A rational local energy for a well with exponential walls

(a) A particle on the line has H = −d²/dx² + V with V = (1/4)e^(−2x) + 2e^x + e^(2x) (ħ²/2m = 1). E₀ is its lowest energy. Bound E₀ by Barta's inequality, with a polynomial factor in the positive function, and by a trial state.
(b) As in (a), with V = (1/2)e^(−2x) + 2e^x + e^(2x).
(c) As in (a), with V = 9e^(−2x) + 2e^x + e^(2x).

Bounds are rounded outwards (lower ones down, upper ones up). Gaps and percentages come from the rounded numbers as printed.

(a) Put y = e^(−x) > 0, so that y′ = −y and V = y²/4 + 2/y + 1/y².

If ψ > 0 and U = Hψ/ψ, the energy of any gψ is ∫ψ²(g′² + Ug²), so E₀ ≥ inf U.

Take ψ = φ = y e^(−y/2). Then
  ψ′/φ = y/2 − 1
  ψ″/φ = y²/4 − 3y/2 + 1
  U = 3y/2 − 1 + 2/y + 1/y²
  y²(U − 3) = 3y³/2 − 4y² + 2y + 1 = (y − 3/2)²(3y/2 + 7/16) + (1/16)(y − 1/2)² ≥ 0
so E₀ ≥ 3.

Take ψ = (1 − y/4 + y²/40)φ with φ = y^(5/4) e^(−y/2). It is positive, as y²/40 − y/4 + 1 = (1/40)(y − 5)² + 3/8. Then
  ψ′/φ = y³/80 − 33y²/160 + 17y/16 − 5/4
  ψ″/φ = y⁴/160 − 5y³/32 + 769y²/640 − 193y/64 + 25/16
  U = (3y³/32 − 609y²/640 + 981y/320 − 163/80 + 7/(4y) + 1/y²)/(1 − y/4 + y²/40)
  y²(y² − 10y + 40)(U − 17/5) = 15y⁵/4 − 3317y⁴/80 + 1253y³/8 − 435y²/2 + 70y + 40 = (y − 4/3)²[(15/4)y(y − 839/200)² + 6311y/96000 + 593/90] + 8(y − 28/15)² + 832/2025 ≥ 0
so E₀ ≥ 17/5 = 3.4.

Upper bound. The mean energy of any trial state is at least E₀. Take ψ = φ = y² e^(−y), so that ψ′/φ = y − 2. Averaging over the normalized φ², ⟨yⁿ⁺¹⟩/⟨yⁿ⟩ = (n + 4)/2, so ⟨1/y²⟩ = 2/3, ⟨1/y⟩ = 2/3, ⟨y⟩ = 2 and ⟨y²⟩ = 5. Then
  kinetic = ⟨y² − 4y + 4⟩ = 5 − 8 + 4 = 1
  potential = ⟨y²/4 + 2/y + 1/y²⟩ = 5/4 + 4/3 + 2/3 = 13/4
and E₀ ≤ 1 + 13/4 = 17/4 = 4.25.

So 3.40 ≤ E₀ ≤ 4.25, a gap of 46% of the zero-point energy (1.86). Numerically (uncertified) E₀ ≈ 4.086. On the same scale the lower bounds 3.00 and 3.40 miss it by 58% and 37%, and the upper by 8.8%.

(b) Put y = e^(−x) > 0, so that y′ = −y and V = y²/2 + 2/y + 1/y².

Take ψ = φ = y e^(−2y/3). Then
  ψ′/φ = 2y/3 − 1
  ψ″/φ = 4y²/9 − 2y + 1
  U = y²/18 + 2y − 1 + 2/y + 1/y²
  y²(U − 15/4) = y⁴/18 + 2y³ − 19y²/4 + 2y + 1 = y(y − 5/4)²(y/18 + 77/36) + (49/96)(y − 4/3)² + 11y/576 + 5/54 ≥ 0
so E₀ ≥ 15/4 = 3.75.

Take ψ = (1 − y/3 + y²/24)φ with φ = y^(17/12) e^(−2y/3). It is positive, as y²/24 − y/3 + 1 = (1/24)(y − 4)² + 1/3. Then
  ψ′/φ = y³/36 − 35y²/96 + 53y/36 − 17/12
  ψ″/φ = y⁴/54 − 79y³/216 + 7697y²/3456 − 1945y/432 + 289/144
  U = (y⁴/432 + 43y³/216 − 5969y²/3456 + 1981y/432 − 379/144 + 5/(3y) + 1/y²)/(1 − y/3 + y²/24)
  y²(y² − 8y + 24)(U − 17/4) = y⁶/18 + 43y⁵/9 − 6581y⁴/144 + 2593y³/18 − 991y²/6 + 40y + 24 = (y − 6/5)²[y(y − 7/2)²(y/18 + 53/10) + (8729/3600)(y − 5/2)² + 15569y/6000 + 871/576] + 7y²/100 + 717y/3125 ≥ 0
so E₀ ≥ 17/4 = 4.25.

Upper bound. Take ψ = φ = y³ e^(−2y), so that ψ′/φ = 2y − 3. Averaging over the normalized φ², ⟨yⁿ⁺¹⟩/⟨yⁿ⟩ = (n + 6)/4, so ⟨1/y²⟩ = 4/5, ⟨1/y⟩ = 4/5, ⟨y⟩ = 3/2 and ⟨y²⟩ = 21/8. Then
  kinetic = ⟨4y² − 12y + 9⟩ = 21/2 − 18 + 9 = 3/2
  potential = ⟨y²/2 + 2/y + 1/y²⟩ = 21/16 + 8/5 + 4/5 = 297/80
and E₀ ≤ 3/2 + 297/80 = 417/80 < 5.22.

So 4.25 ≤ E₀ ≤ 5.22, a gap of 46% of the zero-point energy (2.13). Numerically (uncertified) E₀ ≈ 5.036. On the same scale the lower bounds 3.75 and 4.25 miss it by 60% and 37%, and the upper by 8.6%.

(c) Put y = e^(−x) > 0, so that y′ = −y and V = 9y² + 2/y + 1/y².

Take ψ = φ = y² e^(−3y). Then
  ψ′/φ = 3y − 2
  ψ″/φ = 9y² − 15y + 4
  U = 15y − 4 + 2/y + 1/y²
  y²(U − 11) = 15y³ − 15y² + 2y + 1 = 15y(y − 3/5)² + 3(y − 17/30)² + 11/300 ≥ 0
so E₀ ≥ 11.

Take ψ = (1 − 11y/10 + 2y²/5)φ with φ = y^(27/10) e^(−3y). It is positive, as 2y²/5 − 11y/10 + 1 = (2/5)(y − 11/8)² + 39/160. Then
  ψ′/φ = 6y³/5 − 259y²/50 + 707y/100 − 27/10
  ψ″/φ = 18y⁴/5 − 1119y³/50 + 11389y²/250 − 34259y/1000 + 729/100
  U = (312y³/25 − 9139y²/250 + 35059y/1000 − 909/100 + 9/(10y) + 1/y²)/(1 − 11y/10 + 2y²/5)
  y²(4y² − 11y + 10)(U − 59/5) = 624y⁵/5 − 10319y⁴/25 + 48039y³/100 − 2089y²/10 + 9y + 10 = (y − 7/12)²[(624/5)y(y − 6/5)² + (809/25)(y − 5/6)² + 229y/500 + 109/16] + 9071y/43200 + 727/20736 ≥ 0
so E₀ ≥ 59/5 = 11.8.

Upper bound. Take ψ = φ = y⁴ e^(−6y), so that ψ′/φ = 6y − 4. Averaging over the normalized φ², ⟨yⁿ⁺¹⟩/⟨yⁿ⟩ = (n + 8)/12, so ⟨1/y²⟩ = 24/7, ⟨1/y⟩ = 12/7, ⟨y⟩ = 2/3 and ⟨y²⟩ = 1/2. Then
  kinetic = ⟨36y² − 48y + 16⟩ = 18 − 32 + 16 = 2
  potential = ⟨9y² + 2/y + 1/y²⟩ = 9/2 + 24/7 + 24/7 = 159/14
and E₀ ≤ 2 + 159/14 = 187/14 < 13.36.

So 11.80 ≤ E₀ ≤ 13.36, a gap of 40% of the zero-point energy (3.94). Numerically (uncertified) E₀ ≈ 13.187. On the same scale the lower bounds 11.00 and 11.80 miss it by 56% and 35%, and the upper by 4.4%.